Spectral gap of wires joined as a Möbius ladder

The wires are AB, AE, AH, BC, BF, CD, CG, DE, DH, EF, FG, GH of length 1. The Hamiltonian is −d²/dx², with ψ continuous and outgoing slopes that add up to zero at each vertex, so λ₁ = 0. Bound the gap λ₂. How far does it rise when two vertices are merged?

Bounds are rounded outwards (lower ones down, upper ones up). Percentages and ratios come from the printed bounds.

No single cut disconnects the graph, so rearrangement compares it with a ring of the same length 12: λ₂ ≥ π²/36 ≥ 0.274.

From above, take ψ linear on each wire, with A = 0, B = 1, C = 0, D = −1, E = 0, F = 1, G = 0, H = −1.

wire | ℓ | ∫ψ′² | ∫ψ | ∫ψ²
AB | 1 | 1 | 1/2 | 1/3
AE | 1 | 0 | 0 | 0
AH | 1 | 1 | −1/2 | 1/3
BC | 1 | 1 | 1/2 | 1/3
BF | 1 | 0 | 1 | 1
CD | 1 | 1 | −1/2 | 1/3
CG | 1 | 0 | 0 | 0
DE | 1 | 1 | −1/2 | 1/3
DH | 1 | 0 | −1 | 1
EF | 1 | 1 | 1/2 | 1/3
FG | 1 | 1 | 1/2 | 1/3
GH | 1 | 1 | −1/2 | 1/3
all | 12 | 8 | 0 | 14/3

Its mean is zero, so λ₂ ≤ 8/(14/3) = 12/7 ≤ 1.715.

On all such functions, ∫ψ′² − 1.5∫ψ² has the diagonal (1.5, 1.5, 1.5, 1.5, 1.5, 1.5, 1.5, 1.5) and the off-diagonals −1.25 for ℓ = 1. Of its pivots 1.50, 0.458, −1.91, 2.32, 2.16, 1.96, 0.770, 0.769, one is negative, so these functions' gap exceeds 1.5. The rest of a general ψ vanishes at the vertices, adds its energy without a cross term, and costs at least π². By Cauchy–Schwarz, 1/λ₂ ≤ 1/1.5 + 1/π², so λ₂ ≥ 1.302. Dividing the wires into equal elements, the same two arguments give:

length | nodes | lower | upper | width/upper | time
1 | 8 | 1.46 | 1.72 | 15% | 2 ms
1/2 | 20 | 1.504 | 1.564 | 3.8% | 2 ms
1/4 | 44 | 1.512 | 1.528 | 1.0% | 3 ms
1/8 | 92 | 1.5146 | 1.5183 | 0.24% | 8 ms

On a wire of length ℓ, a solution of energy k² is fixed by its end values, which allows an exact count. The number of levels below k² is Σ⌊kℓ/π⌋ plus the number of negative Gaussian pivots of the vertex matrix with diagonal Σ cot kℓ and off-diagonals −1/sin kℓ.

Here every kℓ is below π, so only the pivots count.

k | pivots, A to H | count
1.2309 | 1.06, 0.00036, −3155, 1.06, 1.06, 1.06, 0.00071, 0.00071 | 1
1.231 | 1.06, −0.00024, 4621, 1.06, 1.06, 1.06, −0.00049, −0.00049 | 3

The count alone gives 1.51511 ≤ λ₂ ≤ 1.51537, and its lower bound is 5.5 times the first one.

Merging is one constraint, so the new gap lies between λ₂ and λ₃. The same count gives λ₃ ≤ 1.516, and is repeated for seven of the 28 pairs, starting where the trial ψ differs most.

For each of B with D, A with B, B with C, C with F, E with F, A with C and C with E, the new gap lies between 1.5152 and 1.5153, so no change is resolved.